36 bosons on Haldane's sphere at 2l = 16 with gate-screened repulsion

N = 36 bosons share the 17 orbitals of one Landau level on a sphere, a finite shell with l = 8. That is the value 2l = (1/2) N − 2 of the Read–Rezayi ν = 2 state. With n_m the number of pairs of angular momentum 2l − m (m even), and Haldane's pseudopotentials V_m as coefficients,
H = 0.7082 n₀ + 0.1622 n₂ + 0.0913 n₄ + 0.0642 n₆ + 0.0506 n₈ + 0.0429 n₁₀ + 0.0384 n₁₂ + 0.0359 n₁₄ + 0.035 n₁₆.
These are the rounded values for 1/r − 1/√(r² + 16) (in units of e²/εℓ) in the n = 0 Landau level, with r the chord in magnetic lengths ℓ and radius √8. There is no neutralizing background. Bound the ground-state energy E.

Bounds are rounded outwards (lower ones down, upper ones up), and the certificate's constant down. Gaps come from the printed numbers, and the shares of the excess are rounded to sum to 100%.

The 9 numbers n_m ≥ 0 sum to 630. Spread evenly over the pair states they give 138.70, the mean energy of all 1.0×10¹³ states. The occupations 5 0 0 0 0 14 0 0 0 0 0 0 13 0 0 0 4 of the L_z orbitals give E ≤ 107.31. An unrestricted condensate (0.2 s) gives E ≤ 110.35. Gaps to the best upper bound are given as shares of the 31.39 gained below that mean.

Minimizing ⟨H⟩ over mean n_m, under conditions that every state obeys, bounds E from below. The rank-k density multipole has the square G_k = 36 + 2 Σ R_k(m) n_m ≥ 0, where the 6j symbol in R_k(m) = 17(−1)^m{8 8 16−m; 8 8 k} makes it a polynomial in x = (16 − m)(17 − m)/144 − 1: R₁ = x, R₂ = (144 x² + x − 48)/95.
With G₁ alone, the minimum 51.53 has n₄ ≈ 409.30 and n₆ ≈ 220.70, where R₁ ≈ 0.083, −0.236 and G₁ = 0. Dually, with rounded multipliers, every V_m ≥ 0.0842 + 0.0848 R₁, and Σ R_k n_m ≥ −18, so E ≥ 630·0.0842 − 18·0.0848 ≥ 51.51.
With G₁ and G₂ alone, the minimum 66.00 has n₂ ≈ 236.34, n₄ ≈ 246.77 and n₁₆ ≈ 146.89, where R₂ ≈ −0.182, −0.494, 1.000 and G₁ = G₂ = 0. Dually, again with rounded multipliers, every V_m ≥ 0.1104 + 0.1375 R₁ + 0.0620 R₂, so E ≥ 630·0.1104 − 18·0.1995 ≥ 65.96.
With G₁, …, G₃ alone, the minimum 84.97 has n₀ ≈ 32.73, n₂ ≈ 292.49, n₈ ≈ 166.73 and n₁₀ ≈ 138.05, where R₃ ≈ 0.491, −0.461, 0.447, 0.189 and G₁ = G₂ = G₃ = 0.
With G₁, …, G₄ alone, the minimum 94.35 has n₀ ≈ 55.34, n₂ ≈ 227.80, n₆ ≈ 112.57, n₈ ≈ 178.53 and n₁₆ ≈ 55.76, where R₄ ≈ 0.304, −0.285, 0.212, −0.277, 1.000 and G₁ = G₂ = G₃ = G₄ = 0.
Each row gives the bound, and the multipole that its minimum violates most, both from unrounded n_m.
conditions | E ≥ | gap | worst multipole | time
G_k, k ≤ 1 | 51.53 | 178% | G₂ = −555 | <1 ms
G_k, k ≤ 2 | 66.00 | 132% | G₃ = −547 | <1 ms
G_k, k ≤ 3 | 84.97 | 71% | G₄ = −320 | <1 ms
G_k, k ≤ 4 | 94.35 | 41% | G₅ = −141 | 1 ms
G_k, k ≤ 5 | 95.62 | 37% | all ≥ 0 | 2 ms
Onsager's choice, subtracting the potential's own multipole expansion, gives 91.33 (gap 51%).

A rounded certificate for the full linear program subtracts
0.1412 G₁ + 0.125 G₂ + 0.0826 G₃ + 0.038 G₄ + 0.0092 G₅
from H, leaving the constant −14.25600 and pair energies ≥ 0.17436. So E ≥ 630·0.17436 − 14.25600 ≥ 95.59. The best trial state's excess of 11.72 over that sits, by unrounded values, in G₂ (31%), G₁ (28%), G₃ (19%), G₄ (12%), n₄ (6%) and G₅ (4%). The unrounded certificate, which isn't printed, proves the stronger 95.62.

In all, 95.62 ≤ E ≤ 107.31, with the lower bound from the unrounded certificate.

The mean n_m at each optimum, and the structure factor from all the unrounded n_m (uncertified):
m | x | spread evenly | linear program | best trial
0 | 0.89 | 135.88 | 58.71 | 80.90
2 | 0.46 | 119.41 | 214.25 | 171.84
4 | 0.08 | 102.94 | 0 | 71.32
6 | −0.24 | 86.47 | 188.31 | 102.58
8 | −0.50 | 70.00 | 61.31 | 92.88
10 | −0.71 | 53.53 | 0 | 40.94
12 | −0.86 | 37.06 | 99.65 | 35.92
14 | −0.96 | 20.59 | 7.78 | 31.26
16 | −1.00 | 4.12 | 0 | 2.35
G_k/36 for k = 1, …, 12, linear program: 0, 0, 0, 0, 0, 3.40, 10.87, 2.73, 1.05, 1.70, 0.97, 6.33.
Best trial: 0.65, 0.80, 0.74, 0.97, 1.38, 4.61, 4.80, 3.13, 3.41, 2.20, 2.62, 2.82.

Adding ⟨H⟩ ≤ 107.31 and extremizing each quantity proves that every ground state has 58.70 ≤ ⟨n₀⟩ ≤ 89.35, 71.57 ≤ ⟨n₂⟩ ≤ 231.58, ⟨G₇⟩ ≤ 427.54 and G₁ ≤ 82.8. As L(L + 1) = 72 G₁, its angular momentum is L ≤ 76, out of a possible 288.